The saturation field of the Hubbard model on a two-dimensional net with triangles, pentagons and four sites per cell

Spin-½ electrons move on an infinite two-dimensional lattice with sites A, B, C and D in each cell. Each cell's bonds, with the far end's cell offset in brackets, are of five types:
  α: A–B, A–C
  β: A–D
  γ: B–D, C–D
  δ: B–D(1,0), D–C(1,1)
  ζ: D–A(0,1)
Coordination numbers are 4 for A, 3 for B and C, and 6 for D.

  H = −Σ_bonds t T_ij + Σ_sites U d_i,

with T_ij = Σ_σ (c†_iσ c_jσ + h.c.), n_i = n_i↑ + n_i↓ and d_i = n_i↑ n_i↓. Here t = 1 and U = 6. There is n = 1 electron per site. A field adds −ω times the total Sᶻ. What is the least ω = ω_c at which the state with all spins up is a ground state?

Bounds are rounded outwards (lower ones down, upper ones up), and Lanczos's values of Δ up. Percentages come from the printed bounds.

A lower bound on ω_c. The polarized state cannot hop, and is an eigenstate of H with energy 0 per site. If one flipped spin changes H by Δ, a dilute gas of them wins for ω < −Δ. Apply −S⁻_A − S⁻_B − S⁻_C + 3 S⁻_D, summed over the cells R with phase exp(ik·R) at k = (0, 0). Lanczos's recursion from this state has the diagonal elements 0, 6, 6, 6, ≈5.9620 and squared couplings 16, 41/3, 1469/123, ≈13.741. Numbers marked ≈ are rounded from exact fractions, which the later steps use. Two vectors give Δ = 3 − √(9 + 16) ≤ −2.0000, and further ones −2.3734, −2.4557 and −2.4800.
A larger basis has every configuration, up to translation, that H reaches in a few steps from a flip within one site. With 128 of them, the lowest Δ is about −2.475 at k = (0, 0), −2.360 at (0, π/2), −2.239 at (0, π), −2.300 at (2π/3, −2π/3), −2.244 at (2π/3, 2π/3), −2.281 at (π, 0) and −2.260 at (π, π/2). At k = (0, 0) the proved bounds are:
steps | configurations | ω_c is at least
1 | 20 | 2.0618
2 | 60 | 2.4098
3 | 128 | 2.4747
4 | 220 | 2.4884
6 | 476 | 2.4921
8 | 828 | 2.4923
The flip can also fall apart. A hole at k = (0, 0) changes H by at most −2.9185, and a distant down electron at k = (0, 0) by at most 1.7819, so ω_c ≥ 1.1366, which is no better.

An upper bound. Spread the terms of one cell of H − ωSᶻ − μ Σ n_i over equivalent places in a cluster operator h, or in several (I, II, …). The whole is then a positive sum of symmetric copies of these, so if all spins up is lowest in each, it is an exact ground state. The table has the least ω for which this was proved, with each type of term's total shared equally and with the shares optimized. In equal sharing, each of several clusters counts once for every symmetric copy that it has per cell. The equivalent sites are B ~ C. Sites are named by position, so B10 is site B of cell (1,0).
row | sites | bonds | equal weights | optimized | excess over 2.4923 | seconds
(a) | A00 B00 D00; B00 D10 A11 | 1α 1β 1γ; 1δ 1ζ | 4.861 | 4.333 | 74% | 0.2
(b) | A00 B00 D00 C11; D00 A01 B01 D01 | 1α 1β 1γ 1δ; 1α 1β 1γ 1ζ | 7.002 | 3.978 | 60% | 0.5
(c) | A00 B00 D00 D10; D00 A01 B01 D01 | 1α 1β 1γ 1δ; 1α 1β 1γ 1ζ | 6.208 | 3.803 | 53% | 0.5
(d) | B00 D10 A11 C11 D11 | 1α 1β 1γ 1δ 1ζ | 4.290 | 4.089 | 64% | 0.2
(e) | D00 A01 B01 D01 D11 | 1α 1β 1γ 1δ 1ζ | 4.284 | 3.557 | 43% | 0.2
(f) | B00 D10 A11 B11 C11 D11 | 2α 1β 2γ 1δ 1ζ | 4.955 | 3.890 | 56% | 0.6
(g) | D00 A01 B01 C01 D01 D11 | 2α 1β 2γ 1δ 1ζ | 5.157 | 3.438 | 38% | 0.6
(h) | A00 B00 C00 D00 D10 A11 C11 | 3α 1β 2γ 2δ 1ζ | 4.321 | 3.416 | 37% | 3
(i) | D00 D10 A11 B11 C11 D11 D21 | 2α 1β 2γ 2δ 1ζ | 4.692 | 3.318 | 33% | 1

Row (a), with sites numbered from 1 as listed, has bonds α 12, β 13, γ 23 in I and δ 12, ζ 23 in II. At ω = 4.34 and μ = 3.133, take
  h on I = −2 T_12 − T_13 − 2 T_23 + 4.072 d_1 + 8.177 d_2 + 0.885 d_3 − 1.131 n_1 − 3.919 n_2 − 0.574 n_3 − 2.359 Sᶻ_1 − 4.988 Sᶻ_2 − 2.051 Sᶻ_3.
  h on II = −2 T_12 − T_23 + 1.928 d_3 + 3.823 d_1 + 5.115 d_2 − 2.002 n_3 − 2.347 n_1 − 2.559 n_2 − 1.981 Sᶻ_3 − 3.692 Sᶻ_1 − 2.289 Sᶻ_2.
All spins up has −10.323 and −10.889. With Sᶻ lower by ½, 1, 3/2, … the lowest levels exceed that by about 0.02, 0.004, 0.35, 1.93, 6.74, 9.40 on I; 0.40, 0.004, 1.03, 2.31, 5.93, 7.96 on II. So ω_c ≤ 4.34. The table's 4.333 has a separate certificate, not shown, with less rounded coefficients.

Row (d) has bonds α 34, β 35, γ 45, δ 12, ζ 23. At ω = 4.09 and μ = 2.164, take
  h = −2 T_34 − T_35 − 2 T_45 − 2 T_12 − T_23 + 6 d_3 + 3.455 d_1 + 8.545 d_4 + 5.018 d_2 + 0.982 d_5 − 2.164 n_3 − 0.869 n_1 − 3.459 n_4 − 1.928 n_2 − 0.236 n_5 − 4.09 Sᶻ_3 − 3.505 Sᶻ_1 − 4.675 Sᶻ_4 − 2.159 Sᶻ_2 − 1.931 Sᶻ_5.
All spins up has −16.836. The levels exceed that by about 0.42, 0.0008, 0.27, 0.07, 1.46, 3.55, 6.52, 9.01, 13.92, 16.36. So ω_c ≤ 4.09. The table's 4.089 has a separate certificate.

Row (e) has bonds α 23, β 24, γ 34, δ 35, ζ 12. At ω = 3.56 and μ = 2.67, take
  h = −2 T_23 − T_24 − 2 T_34 − 2 T_35 − T_12 + 6 d_2 + 12 d_3 − 0.06 d_1 + 3.485 d_4 + 2.575 d_5 − 2.67 n_2 − 5.34 n_3 − 0.011 n_1 − 1.341 n_4 − 1.318 n_5 − 3.56 Sᶻ_2 − 7.12 Sᶻ_3 − 0.685 Sᶻ_1 − 1.538 Sᶻ_4 − 1.337 Sᶻ_5.
All spins up has −17.8. The levels exceed that by about 0.001, 0.002, 0.002, 0.11, 0.81, 0.96, 3.49, 4.76, 12.19, 14.24. So ω_c ≤ 3.56. The table's 3.557 has a separate certificate.

Row (g) has bonds α 23 24, β 25, γ 35 45, δ 36, ζ 12. At ω = 3.44 and μ = 2.532, take
  h = −1.801 T_23 − 0.199 T_24 − T_25 − 1.651 T_35 − 0.349 T_45 − 2 T_36 − T_12 + 6 d_2 + 11.876 d_3 + 0.124 d_4 + 0.385 d_1 + 3.729 d_5 + 1.886 d_6 − 2.532 n_2 − 5.062 n_3 − 0.002 n_4 − 0.12 n_1 − 1.459 n_5 − 0.953 n_6 − 3.44 Sᶻ_2 − 6.331 Sᶻ_3 − 0.549 Sᶻ_4 − 0.669 Sᶻ_1 − 1.391 Sᶻ_5 − 1.38 Sᶻ_6.
All spins up has −17.008. The levels exceed that by about 0.14, 0.001, 0.002, 0.13, 0.37, 0.59, 1.17, 1.56, 4.10, 5.31, 11.89, 13.76. So ω_c ≤ 3.44. The table's 3.438 has a separate certificate.

Row (i) is best, and equal weights reach only 4.284. Result: 2.4923 ≤ ω_c ≤ 3.318. So no larger complex can lie more than 0.8257 per flip below the best of the trial states. The upper bound comes from row (i), by a separate certificate that is not shown.